Saturation field of competing exchange on the breathing pyrochlore lattice, J = (−1, 0.4)

Spins 1/2 sit on the infinite breathing pyrochlore lattice. Its 3D cell has four sites (A1 to A4), and A2(0,0,1) is A2 shifted by (0,0,1) cells. Each cell's twelve bonds form two symmetry classes:
class 1, J₁ = −1: A1–A2, A1–A3, A1–A4, A2–A3, A2–A4, A3–A4 (making tetrahedra)
class 2, J₂ = 0.4: A1–A2(0,0,1), A1–A3(0,−1,0), A1–A4(−1,0,0), A2–A3(0,−1,−1), A2–A4(−1,0,−1), A3–A4(−1,1,0) (making tetrahedra)
H = Σ J Sᵢ·Sⱼ − h Σ Sᶻᵢ counts each bond once, with ħ = 1. Bound h*, the least h at which the fully polarized state is a ground state.

Bounds are rounded outwards (lower ones down, upper ones up), and a tiny safety margin can shift even round values. Gaps come from the printed bounds.

Let p₁, p₂ average the singlet projector Π = 1/4 − S·S by class, and n average ν = 1/2 − Sᶻ. A cell's energy exceeds the polarized state's by 6p₁ − 2.4 p₂ + 4hn. Since 0 ≤ Πᵢⱼ ≤ νᵢ + νⱼ, and the antiferromagnetic couplings sum to 1.2 at A1, h* ≤ 1.2.

Give a magnon, or one flipped spin, the amplitudes u = 1, 1, 1, 1 on A1, A2, A3, A4, changing sign with each step along the second or third axis. A bond's Π is then (Δu)²/2, and by class Σ(Δu)² is 0 and 4 × 2² = 16. So h* ≥ (0.4 × 16)/(2 × 4) = 4/5 = 0.8.

A search for compact bound states of two, three or four magnons found none that beats one magnon.

Spread the coefficients of 6p₁ − 2.4 p₂ + 4hn over a cluster to make an operator W, perhaps with added terms whose weights cancel over equivalent places. If W ≥ 0, then summing its symmetry copies shows that no state lies below the polarized one, so h* ≤ h. Here is one of 8 clusters tried with tuned weights, the best trade-off of bound and simplicity in its size range:
I, A1 with four of its six neighbours: A1, A2(0,0,1), A3(0,−1,0), A4(−1,0,0), A2
The table has the best h at which a search by Newton's method certified each, to 0.001, with the number of free weights in brackets.
cluster | sites | equal weights | tuned weights | added pair terms | added three-site terms | gap relative to 0.800 | seconds
I | 5 | 1.001 | 0.801 (6) | 0.801 (12) | 0.801 (20) | 0.13% | 0.3

At h = 0.81, number the sites of I from 1 to 5 and share out these weights evenly:
Π, class 1, total 6: 6 over 1–5
Π, class 2, total −2.4: −0.4 over 1–2; −0.8 over 1–3, 1–4; −0.8 over 2–3, 2–4; −0.4 over 3–4
ν, total 3.24: 0.81 over 1; 0.81 over 2; 1.61 over 3, 4; 0.01 over 5
With 1 to 5 flipped spins, W's lowest levels are 0.0050, 0.12, 0.58, 1.6, 3.2. Interval Cholesky factorization proves W ≥ 0.0049 outside the polarized state, where it vanishes, so h* ≤ 0.81. The table's 0.801 comes from a separate certificate at that h, with the weights tuned to seven decimals.

The best upper bound is the table's entry for I with tuned weights, whose certificate isn't printed. So 0.800 ≤ h* ≤ 0.801. The two sides are only 0.001 apart.